The spin of six strongly repelling electrons on a seven-site cluster with 10 bonds

The seven sites have one orbital each, and the 10 bonds are 1–2–3–4–5, 6–7, 1–4, 1–5, 1–6, 1–7 and 2–5. The Hamiltonian is H = −t Σ hᵢⱼ + U Σ nᵢ↑nᵢ↓, where hᵢⱼ = Σσ (c†ᵢσ cⱼσ + h.c.) hops along a bond. Here t = 1, so energies are in units of t.

This finite Hubbard model holds six electrons, and E(S) is its lowest energy with total spin S. Which spin does the ground state have at large U, and from which U on can that be proved?

Each U that suffices for the proof is rounded up, as are bounds marked ≤. Ratios come from the printed numbers.

The one-electron levels are −3.13264, −1.41421, −0.14044, 0, 1, 1.41421 and 2.27307. The fully polarized state fills the lowest six, for an energy of −2.2731 at any U. There is one hole, and the product of the matrix elements −t is negative around the loop through sites 1, 2 and 5, so Nagaoka's sign condition fails. Let T be the hopping, P project on states with no doubly occupied site, and Q = 1 − P. At U = ∞ only PTP is left.

S | multiplets in P | in Q | lowest of T | lowest of PTP
0 | 35 | 455 | −9.3746 | −2.7676
1 | 63 | 525 | −9.2341 | −2.9359
2 | 35 | 105 | −6.8199 | −2.7616
3 | 7 | 0 | −2.2731 | −2.2731

The triplet wins at U = ∞, and since that state feels no repulsion, its energy E* ≈ −2.9359 is an upper bound at every U. For another spin, let γ be the height of PTP above E*, and κ the depth of T below E*, so that Q(H − E*)Q ≥ U − κ. With B = QTP, the Schur complement shows that this spin lies above E* once U > κ + ‖B(PTP − E*)⁻¹B†‖, and more crudely once U > κ + ‖B‖²/γ. For S = 0 the crude value is about 6.4387 + 24.009/0.1683. Keeping all of QHQ gives the exact U at which the spin passes E*. Each value is rounded up and verified (0.1 s in all), and covers every larger U. S = 3 has no states in Q, and stays above E*.

S | κ | γ | ‖B‖² | U that suffices: crude | with the resolvent | with all of QHQ
0 | 6.4387 | 0.1683 | 24.009 | 150 | 145 | 137
2 | 3.8840 | 0.1743 | 14.466 | 86.9 | 78.2 | 73.1

So the ground state is a triplet for every U ≥ 137. The crude test asks for 1.09 times that, and the resolvent for 1.06 times. The triplet's own energy is lower at finite U, and an upper bound found at one U holds for all smaller U. Using it in place of E* extends the proof a step at a time.

from U | E(1) ≤ | first other spin to reach it | proved down to U
137 | −3.0685 | 0 | 75.9
75.9 | −3.1745 | 0 | 55.8
55.8 | −3.2594 | 0 | 46
46 | −3.3273 | 0 | 40.2
40.2 | −3.3827 | 0 | 36.5
36.5 | −3.4271 | 0 | 33.9
33.9 | −3.4639 | 0 | 32.1
32.1 | −3.4927 | 0 | 30.7

Together these prove S = 1 for all U ≥ 30.7, where we stop. Uncertified values of E(S) − E*, for the spins that depend on U, are:

U | S = 0 | S = 1 | S = 2
5 | −3.020 | −2.846 | −1.784
10 | −1.802 | −1.658 | −0.990
20 | −0.914 | −0.879 | −0.446
50 | −0.284 | −0.361 | −0.080
100 | −0.061 | −0.181 | 0.047
200 | 0.053 | −0.091 | 0.111
500 | 0.122 | −0.036 | 0.149

Other electron numbers N < 7 go the same way.

N | E* | other S | κ | γ | ‖B‖² | U with the resolvent | with all of QHQ
2 | −5.0283 (S = 0) | 1 | −0.4815 | 0.4815 | 0.00 | 0 | 0
3 | −5.8269 (S = 1/2) | 3/2 | −1.1396 | 1.1396 | 0.00 | 0 | 0
4 | −5.4600 (S = 0) | 1 | 2.3599 | 0.3067 | 15.27 | 40.5 | 35.3
4 | the same | 2 | −0.7727 | 0.7727 | 0.00 | 0 | 0
5 | −4.4185 (S = 3/2) | 1/2 | 4.8156 | 0.0287 | 21.17 | 586 | 579
5 | the same | 5/2 | −0.7312 | 0.7312 | 0.00 | 0 | 0